Ground-state phase diagram of the 3-state Potts model on the simple cubic lattice

The infinite simple cubic lattice consists of the integer points (x, y, z), with metric R² = x² + y² + z². Each site has one of 3 colours s, and H = Σ J δ(sᵢ, sⱼ), counting each pair once, with couplings labelled by symmetry class.

class | R² | example | pairs per site
1 | 1 | (0,0,0) to (1,0,0) | 3
2 | 2 | (0,0,0) to (1,1,0) | 6

Bound the ground-state energy per site, E₀, for all real J₁ and J₂.

With spatial averages P = ⟨δ(sᵢ, sⱼ)⟩, the energy per site is E = 3J₁P₁ + 6J₂P₂. An inequality that holds in every state of a small cluster can be averaged over all the cluster's symmetry images. That makes it a linear constraint on these moments in any configuration, periodic or not. Below, a, b, c, … are the values on a cluster's sites, in order, and brackets give the classes of their pairs.

On the right triangle a (0,0,0), b (1,0,0), c (0,1,0) [ab, ac in class 1; bc in 2], weights −1, 1, 1 give ⟨Σ N²⟩ = 3 − 4P₁ + 2P₂ ≥ 1, or L₁ = 1 − 2P₁ + P₂ ≥ 0. Here N is the total weight of the sites of one colour, and 3 integers with a given sum have the least Σ N² when as equal as possible.
On the regular tetrahedron a (0,0,0), b (1,1,0), c (1,0,1), d (0,1,1) [all pairs in class 2], unit weights give ⟨Σ N²⟩ = 4 + 12P₂ ≥ 4+1+1, or L₂ = −1 + 6P₂ ≥ 0.
On the square a (0,0,0), b (1,0,0), c (0,1,0), d (1,1,0) [ab, ac, bd, cd in 1; ad, bc in 2], unit weights give ⟨Σ N²⟩ = 4 + 8P₁ + 4P₂ ≥ 4+1+1, or L₃ = −1 + 4P₁ + 2P₂ ≥ 0.
On the tetrahedron a (0,0,0), b (1,0,0), c (0,1,0), d (0,0,1) [ab, ac, ad in 1; bc, bd, cd in 2], weights −1, 1, 1, 1 give ⟨Σ N²⟩ = 4 − 6P₁ + 6P₂ ≥ 1+1, or L₄ = 1 − 3P₁ + 3P₂ ≥ 0.

These, with the obvious P₁ ≥ 0 and 1 − P₂ ≥ 0, enclose a polygon with 6 vertices. As E is linear, its least value at a vertex bounds E₀ from below.

vertex | k with Lₖ = 0 | P₁ | P₂ | E
I | 1 | 1 | 1 | 3J₁ + 6J₂
II | 1, 4 | 2/3 | 1/3 | 2J₁ + 2J₂
III | – | 0 | 1 | 6J₂
IV | 3 | 0 | 1/2 | 3J₂
V | 2, 4 | 1/2 | 1/6 | (3J₁ + 2J₂)/2
VI | 2, 3 | 1/6 | 1/6 | (J₁ + 2J₂)/2

Periodic structures realize these:
I: colour 1 everywhere.
II: colour 1 where z ≡ 0 mod 2; otherwise colour 2 (2-site cell).
III: colour 1 where x + y + z ≡ 0 mod 2; otherwise colour 2 (2-site cell).
IV: colour 1 where x + y − z ≡ 0 mod 3; colour 2 for 2; otherwise colour 3 (3-site cell).
V: colour 1 at (0,0,0); colour 2 at (0,0,1); otherwise colour 3, with periods (1,0,0), (0,2,0), (0,0,2) (4-site cell).
VI: colour 1 at (0,0,0); colour 2 at (1,0,0); otherwise colour 3, with periods (1,1,1), (1,−1,1), (−1,1,1) (4-site cell).

As all 6 are realized, the bound is always exact. A realized vertex is a ground state wherever no adjacent vertex (in brackets) is lower:
I: J₁ + 4J₂ ≤ 0 (II), J₁ ≤ 0 (III).
II: J₁ + 4J₂ ≥ 0 (I), J₁ + 2J₂ ≤ 0 (V).
III: J₁ ≥ 0 (I), J₂ ≤ 0 (IV).
IV: J₂ ≥ 0 (III), J₁ ≥ 4J₂ (VI).
V: J₁ + 2J₂ ≥ 0 (II), J₁ ≤ 0 (VI).
VI: 4J₂ ≥ J₁ (IV), J₁ ≥ 0 (V).

The last table starts from the box in which each moment has its own range, and admits the Lₖ by cluster size. It counts the region's vertices and those that a structure realizes. The searches whose results were kept took 0.5 s.

inequalities | vertices | realized | relative area
none | 4 | 2 | 1.60
up to 3 sites | 4 | 2 | 1.20
up to 4 sites | 6 | 6 | 1.00